Three strictly correlated dipoles in a row of two model atoms

On a continuous line, the density ρ is a sum of normalized peaks, with weights 2 for exp(−2|x|) and 1 for exp(−2|x − 4|). Pairs at distance d repel with w = 1/d³. V is the least mean repulsion of any plan, a joint distribution of the three positions with density ρ.

Bounds on the repulsion are rounded outwards (lower ones down, upper ones up), but the terms of a sum to the nearest. Gaps come from the printed numbers.

Let N(x) be the mean number to the left of x. For falling, convex w, Seidl's plan is optimal (Colombo, De Pascale and Di Marino): draw t uniformly from (0, 1), and put the dipoles where N(x) = t, t + 1 and t + 2. It keeps the count in every interval as steady as whole numbers allow. Here the dipoles' territories meet at x = 0.00 and 2.17.

To bound its energy, cut t into K equal slices. Since w is convex, a pair's mean repulsion in a slice is at least w at its mean distance (Jensen), and at most the chord of w there, drawn across all distances that the positions' ranges allow (w at the least, if they are unbounded). For K = 5, with the chords from unrounded positions:
t | ranges of the positions | mean positions | repulsion ≥ | ≤
0 to 0.2 | −∞ to −0.80, 0.00 to 0.11, 2.17 to 3.54 | −1.305, 0.054, 3.105 | 0.398 + 0.012 + 0.035 ≥ 0.44 | 2.01
0.2 to 0.4 | −0.80 to −0.46, 0.11 to 0.26, 3.54 to 3.89 | −0.6117, 0.1799, 3.7360 | 2.016 + 0.012 + 0.022 ≥ 2.05 | 3.38
0.4 to 0.6 | −0.46 to −0.26, 0.26 to 0.46, 3.89 to 4.11 | −0.3500, 0.3496, 4.0004 | 2.920 + 0.012 + 0.021 ≥ 2.95 | 4.65
0.6 to 0.8 | −0.26 to −0.11, 0.46 to 0.80, 4.11 to 4.46 | −0.18, 0.61, 4.27 | 2.028 + 0.011 + 0.020 ≥ 2.05 | 3.39
0.8 to 1 | −0.11 to 0.00, 0.80 to 2.17, 4.46 to ∞ | −0.054, 1.242, 4.958 | 0.459 + 0.008 + 0.019 ≥ 0.48 | 1.42

Averaging over the slices, with the last upper bound standing for V in gap/V:
K | V ≥ | V ≤ | gap/V | time
1 | 1.07 | no bound | – | 0.01 s
2 | 1.07 | 20.73 | 1157% | 0.01 s
5 | 1.594 | 2.970 | 81% | 0.02 s
20 | 1.691 | 1.768 | 4.5% | 0.07 s
100 | 1.6980 | 1.7014 | 0.20% | 0.3 s
500 | 1.698393 | 1.698542 | 0.0088% | 1 s

The dual certificate is the Kantorovich potential u, whose slope at x is the leftward force from the other dipoles when one is at x. With u(−∞) = 0, uncertified and from unrounded positions:
x | ρ | N(x) | the others | u′ | u
−2 | 0.037 | 0.018 | 0.0, 2.5 | 0.19 | 0.14
−1.5 | 0.10 | 0.050 | 0.0, 2.9 | 0.56 | 0.31
−1 | 0.27 | 0.135 | 0.1, 3.4 | 2.27 | 0.90
−0.5 | 0.74 | 0.368 | 0.2, 3.8 | 10.62 | 3.69
0 | 2.0 | 1.000 | −4.3, 2.2 | 0.13 | 8.09
0.5 | 0.74 | 1.633 | −0.2, 4.2 | −10.60 | 3.71
1 | 0.27 | 1.866 | −0.1, 4.7 | −2.25 | 0.93
1.5 | 0.11 | 1.954 | 0.0, 5.2 | −0.54 | 0.35
2 | 0.055 | 1.991 | 0.0, 6.0 | −0.17 | 0.19
2.5 | 0.063 | 2.018 | −2.0, 0.0 | −0.09 | 0.13
3 | 0.14 | 2.065 | −1.4, 0.0 | −0.05 | 0.10
3.5 | 0.37 | 2.183 | −0.8, 0.1 | −0.03 | 0.08
4 | 1.0 | 2.500 | −0.3, 0.3 | −0.03 | 0.06
4.5 | 0.37 | 2.816 | −0.1, 0.8 | −0.02 | 0.05
5 | 0.14 | 2.932 | 0.0, 1.3 | −0.02 | 0.04
5.5 | 0.050 | 2.975 | 0.0, 1.7 | −0.02 | 0.03

Moving the peaks, with their shapes fixed (K = 200):
centres | V ≥ | V ≤
0, 2 | 2.16886 | 2.16981
0, 3 | 1.77966 | 1.78053
0, 6 | 1.66736 | 1.66822
0, 8 | 1.66138 | 1.66226